Anticommutation bounds for the Kitaev model in a field on an 11-site fragment of the honeycomb lattice

With Pauli matrices X, Y, Z on 11 sites, H is the sum of
XᵢXⱼ on i–j = 1–4, 2–5, 3–6, 7–10
3YᵢYⱼ on i–j = 3–4, 5–8, 6–9, 10–11
ZᵢZⱼ on i–j = 4–7, 5–6, 9–10
−Zᵢ on every site
Bound its lowest eigenvalue E₀.

Bounds, including those on the stars' eigenvalues, are rounded outwards (lower ones down, upper ones up). Percentages come from the printed bounds.

The 22 terms alone give E₀ ≥ −18×1 − 4×3 = −30. If strings P anticommute in pairs, (Σ cP)² = Σ c². Split H into such groups, and add up their minima:
  X₁X₄ + 3Y₃Y₄ + Z₄Z₇ ≥ −√11
  X₂X₅ + 3Y₅Y₈ − Z₅ ≥ −√11
  X₃X₆ + 3Y₆Y₉ − Z₆ ≥ −√11
  X₇X₁₀ + 3Y₁₀Y₁₁ − Z₁₀ ≥ −√11
  the 10 terms left, one by one, ≥ −10
So E₀ ≥ −4×√11 − 10×1 ≥ −23.267.

Halving some terms between two groups does better:
  0.5X₁X₄ + 1.5Y₃Y₄ + Z₄Z₇ ≥ −√3.5
  0.5X₁X₄ − Z₄ ≥ −√1.25
  0.5X₂X₅ + 1.5Y₅Y₈ + Z₅Z₆ ≥ −√3.5
  0.5X₂X₅ + 1.5Y₅Y₈ − Z₅ ≥ −√3.5
  0.5X₃X₆ + 1.5Y₃Y₄ − Z₃ ≥ −√3.5
  0.5X₃X₆ + 1.5Y₆Y₉ − Z₆ ≥ −√3.5
  0.5X₇X₁₀ + 1.5Y₁₀Y₁₁ + Z₉Z₁₀ ≥ −√3.5
  0.5X₇X₁₀ + 1.5Y₁₀Y₁₁ − Z₁₀ ≥ −√3.5
  1.5Y₆Y₉ − Z₉ ≥ −√3.25
  the 5 terms left, one by one, ≥ −5
So E₀ ≥ −7×√3.5 − √1.25 − √3.25 − 5×1 ≥ −21.017.

Or split H into stars, each with the field on a site and half of each of its bonds. Their lowest eigenvalues are at least −1.119 for {1,2}, −1.871 for {3}, −2.18 for {4,5,6,10}, −1.582 for {7}, −1.803 for {8,11} and −2.122 for {9}, so E₀ ≥ −20.139.

From above, take a stabilizer state with Z₁ = Z₂ = Z₇ = +1 and Y₃Y₄ = Y₅Y₈ = Y₆Y₉ = Y₁₀Y₁₁ = −1. The other 15 terms average 0, as each anticommutes with one of these (X₁X₄ with Z₁, X₂X₅ with Z₂, X₃X₆ with Y₃Y₄, X₇X₁₀ with Z₇, Z₄Z₇ with Y₃Y₄, Z₅Z₆ with Y₅Y₈, Z₉Z₁₀ with Y₆Y₉, Z₃ with Y₃Y₄, …). So E₀ ≤ −4×3 − 3×1 = −15.

A Lanczos vector on 2048 states certifies E₀ ≤ −17.18145. Relative to that upper bound, the groups are 22% off, the stars 17% and the stabilizer state 13%. A moment bound minimizes ⟨H⟩ requiring only ⟨O†O⟩ ≥ 0, for O in the span of 1 and:
  the 33 single Paulis (98 moments after symmetry): E₀ ≥ −20.788, 21% off
  the 22 terms, knowing only which anticommute (Lovász): E₀ ≥ −19.827, 15% off
  the terms, with their true products (213 moments): E₀ ≥ −17.662, 2.8% off
  + all strings on a site or bond (792 moments, 0.3 s): E₀ ≥ −17.219, 0.22% off
  + products of touching terms (1010 moments, 0.6 s): E₀ ≥ −17.1899, 0.049% off

Uncertified means of each type of term:
term | Lovász | last relaxation | a ground state
XX | −0.262 | −0.279 | −0.274
YY | −0.719 | −0.864 | −0.865
ZZ | −0.653 | 0.093 | 0.113
Z | 0.745 | 0.544 | 0.550